Sum-rule bounds on the Van Vleck susceptibility of AlH²⁺

AlH²⁺ has a bond of 1.65 Å, with z pointing from Al to H. Ĥ is the Coulomb Hamiltonian of 2 electrons in all 31 aug-cc-pVDZ orbitals outside a frozen core of 10 electrons, where Hartree–Fock (RHF) fills 4σ². Its rounded integrals define a finite-basis problem, not the continuum one. Energies are in Eh, with totals counted from E(RHF) = −241.579 Eh. The lowest Fock levels are 4σ −1.041 (60% on Al), 5σ −0.597 (79% on Al), 2π −0.458 (100% on Al), 6σ −0.312 and 7σ −0.258. Percentages are uncertified weights of orbitals on atoms and, below, of vectors in excitations i → a of the RHF determinant (only the largest are listed).

ψ is the lowest of 179 ¹A₁ states (in C₂v). An excited state n, at ω above it, has strength s = |⟨n|L_x|ψ⟩|², with the electrons' angular momentum taken about the centre of nuclear charge. Bound ξ_xx = ½Σs/ω in atomic units, from the sums m_k = Σsωᵏ, which are expectation values in ψ, and a sharp floor under ω. Bounds are rounded outwards. Widths are taken from the printed bounds; other table entries, intermediate steps and diagnostics use unrounded values.

L_x takes ψ into 119 excited ¹B₂ states, as 38% 4σ → 8π, 19% 4σ → 6π and 15% 4σ → 3π. The lowest (81% 4σ → 2π) has ω ≥ Δ = 0.313. Both ψ and Δ come from an untimed diagonalization, and are then verified. The sums are m₀ = 1.77576, m₁ = 2.06991, m₂ = 3.21200 and m₃ = 5.79110. Putting every ω at Δ gives Unsöld's ξ_xx ≤ ½m₀/Δ = 0.88788/0.313 ≈ 2.84. The mean is a₁ = m₁/m₀ = 1.1657, so by convexity ξ_xx ≥ 0.88788/1.1657 ≈ 0.761. With the variance b₁² = m₂/m₀ − a₁² ≈ 0.4501, the worst case is a 2×2 matrix with elements a₁, b₁ and a* that has one level at Δ. That needs a* = 0.313 + 0.4501/(1.1657 − 0.313) ≈ 0.841, so ξ_xx ≤ 0.88788/(1.1657 − 0.4501/0.8408) ≈ 1.409. From m₃ the true element is a₂ ≈ 1.396, and 0.88788/(1.1657 − 0.4501/1.396) ≈ 1.05 is a lower bound again. In general the sums through m_2k fix k Lanczos steps, and ξ_xx = ½m₀/(a₁ − b₁²/(a₂ − b₂²/…)). As the derivatives of 1/ω alternate in sign, this is too low when cut off after a_k (Gauss), and too high when closed by the a* that puts a pole at Δ (Radau):
k | a_k | b_k | a* | ξ_xx ≥ | ≤ | width/middle
1 | 1.166 | 0.6709 | 0.8408 | 0.761 | 1.409 | 60%
2 | 1.396 | 0.3455 | 0.5281 | 1.053 | 1.138 | 7.8%
3 | 1.449 | 1.351 | 2.295 | 1.078 | 1.118 | 3.6%
4 | 3.136 | 0.8697 | 1.212 | 1.098 | 1.110 | 1.1%
5 | 1.996 | 0.9375 | 1.435 | 1.1045 | 1.1081 | 0.33%
6 | 1.735 | 0.6297 | 1.636 | 1.10712 | 1.10782 | 0.063%
7 | 2.139 | 0.8273 | 1.673 | 1.10762 | 1.10777 | 0.014%

The 7 steps take 1 ms. At k = 2, Gauss puts the rounded strengths 1.038 at 0.600 and 0.738 at 1.961, and Radau 0.262 at 0.313, 0.848 at 0.767 and 0.665 at 2.010. The uncertified spectrum's main lines are 0.147 at 0.314 (81% 4σ → 2π), 0.485 at 0.577 (78% 4σ → 3π) and 0.459 at 1.992 (56% 4σ → 8π). Radau's pole at Δ gives 37% of its bound, and the real level 21% of ξ_xx. The upper side has 35% of the unrounded slack.

For comparison, coupled Hartree–Fock with all electrons and all of aug-cc-pVDZ gives ξ_xx = 1.18 (uncertified). Adding the diamagnetic term −¼⟨Σ(y² + z²)⟩ = −3.56044 of all electrons to the last row puts the magnetizability along x, in this space and about this origin, in [−2.453, −2.452].

Changing Al–H from 1.65 Å, with new orbitals:
Al–H | Δ | m₀ | a₁ | b₁ | ξ_xx at k = 1 | at k = 7
1.40 Å | 0.343 | 1.580 | 1.163 | 0.688 | [0.679, 1.218] | [1.01274, 1.01286]
1.90 Å | 0.292 | 2.006 | 1.149 | 0.654 | [0.872, 1.649] | [1.24152, 1.24169]
2.20 Å | 0.276 | 2.330 | 1.117 | 0.643 | [1.04, 2.02] | [1.47936, 1.47956]
2.60 Å | 0.265 | 2.750 | 1.077 | 0.636 | [1.27, 2.52] | [1.83925, 1.83936]

So ξ_xx rises at each step from 1.40 Å to 2.60 Å.